Young-diagram inequalities for the SU(4) checkerboard ladder

For each n ∈ ℤ, the sites aₙ, bₙ, cₙ and dₙ have four states (colours), P swaps two sites, and

H = Σₙ [P(aₙ, cₙ) + P(bₙ, dₙ) + P(cₙ, aₙ₊₁) + P(dₙ, bₙ₊₁) + P(aₙ, bₙ) + P(cₙ, dₙ) + P(aₙ, dₙ) + P(bₙ, cₙ)].

Bound the ground-state energy per cell, e, in exact rationals.

Bounds and percentage ranges are rounded outwards (lower ends down, upper ends up). The gap and percentages come from the printed bounds.

Averaged over n, let x = ⟨P(aₙ, cₙ) + P(bₙ, dₙ)⟩/2, y = ⟨P(cₙ, aₙ₊₁) + P(dₙ, bₙ₊₁)⟩/2, z = ⟨P(aₙ, bₙ) + P(cₙ, dₙ)⟩/2 and u = ⟨P(aₙ, dₙ) + P(bₙ, cₙ)⟩/2, so that e = 2x + 2y + 2z + 2u. A block here is two groups of sites, with one coupling inside each and one between them. The sum P(A) of all swaps in a group equals Σ(column − row) over the boxes of its Young diagram, which has at most four rows and is written by row lengths. The swaps across are P(A; B) = P(A ∪ B) − P(A) − P(B), and α⊗β → γ gives the diagrams of A, B and A ∪ B. A block's lowest level, averaged over its images under the lattice's symmetries, is a linear inequality on the means, and a linear program combines these.

Single bonds give x ≥ −1, y ≥ −1, z ≥ −1 and u ≥ −1, so e ≥ −2 − 2 − 2 − 2 = −8. Such blocks of three or four gain nothing in x, y, z and u alone.

Blocks of five sites:
- P(a₁, b₁, d₁, a₂; c₁) is least for [211]⊗[1] → [2111], at −5 + 2 = −3, so x + y + z + u ≥ −3 (the last optimum had −4).
Then e = 2(x + y + z + u) ≥ −6. An optimal point is x = −1, y = 0, z = −1, u = −1. Such blocks of six gain nothing in x, y, z and u alone.

All two-group blocks of up to six among seven consecutive sites (ordered a₁, b₁, c₁, d₁, a₂, …), with 11 unknowns, stay at −6.

From above, take products of antisymmetrized blocks. A swap is −1 inside one, and between blocks its mean is the chance of equal colours. Periods of 1, 2 and 3 cells were searched.
- Single sites, repeated every cell: give colour 1 to a₁, colour 2 to b₁, colour 3 to c₁ and colour 4 to d₁. Then x = 0, y = 0, z = 0 and u = 0, so e ≤ 0.
- Pairs, repeated every cell: antisymmetrize a₁b₁ in colours {1, 2} and c₁d₁ in colours {3, 4}. Then x = 0, y = 0, z = −1 and u = 0, so e ≤ −2.
- Up to four sites, repeated every cell: antisymmetrize a₁b₁c₁d₁ in a singlet. Then x = −1, y = 1/4, z = −1 and u = −1, so e ≤ −11/2 = −5.5.

Numerically, weighted clusters of 8 sites certify e ≥ −5.821 (0.3 s for the best cluster tried), and a matrix-product state of bond dimension 32 certifies e ≤ −5.776 (23 s). The gap between the rational bounds −6 and −11/2 is 0.500, about 6.4% of the best upper bound's depth below the infinite-temperature energy of 2. By the numerical bounds, the rational lower bound's own error is 35 to 45% of that gap.

The matrix-product state has x = −0.960, y = −0.033, z = −0.936 and u = −0.960 (uncertified).

With coupling J on the u bonds, e = 2x + 2y + 2z + 2Ju. Other blocks then matter too:
- 2P(b₁, c₁; a₁) − P(b₁, c₁) is least for [11]⊗[1] → [111], at 2(−3 + 1) − (−1) = −3, tied with [2]⊗[1] → [21], so 2x + 2z − u ≥ −3.

J | optimal x, y, z, u | e ≥
0 to 1 | −2/3, −1, −1, −1/3 | −16/3 − (2/3)J
1 to 4 | −1, 0, −1, −1 | −4 − 2J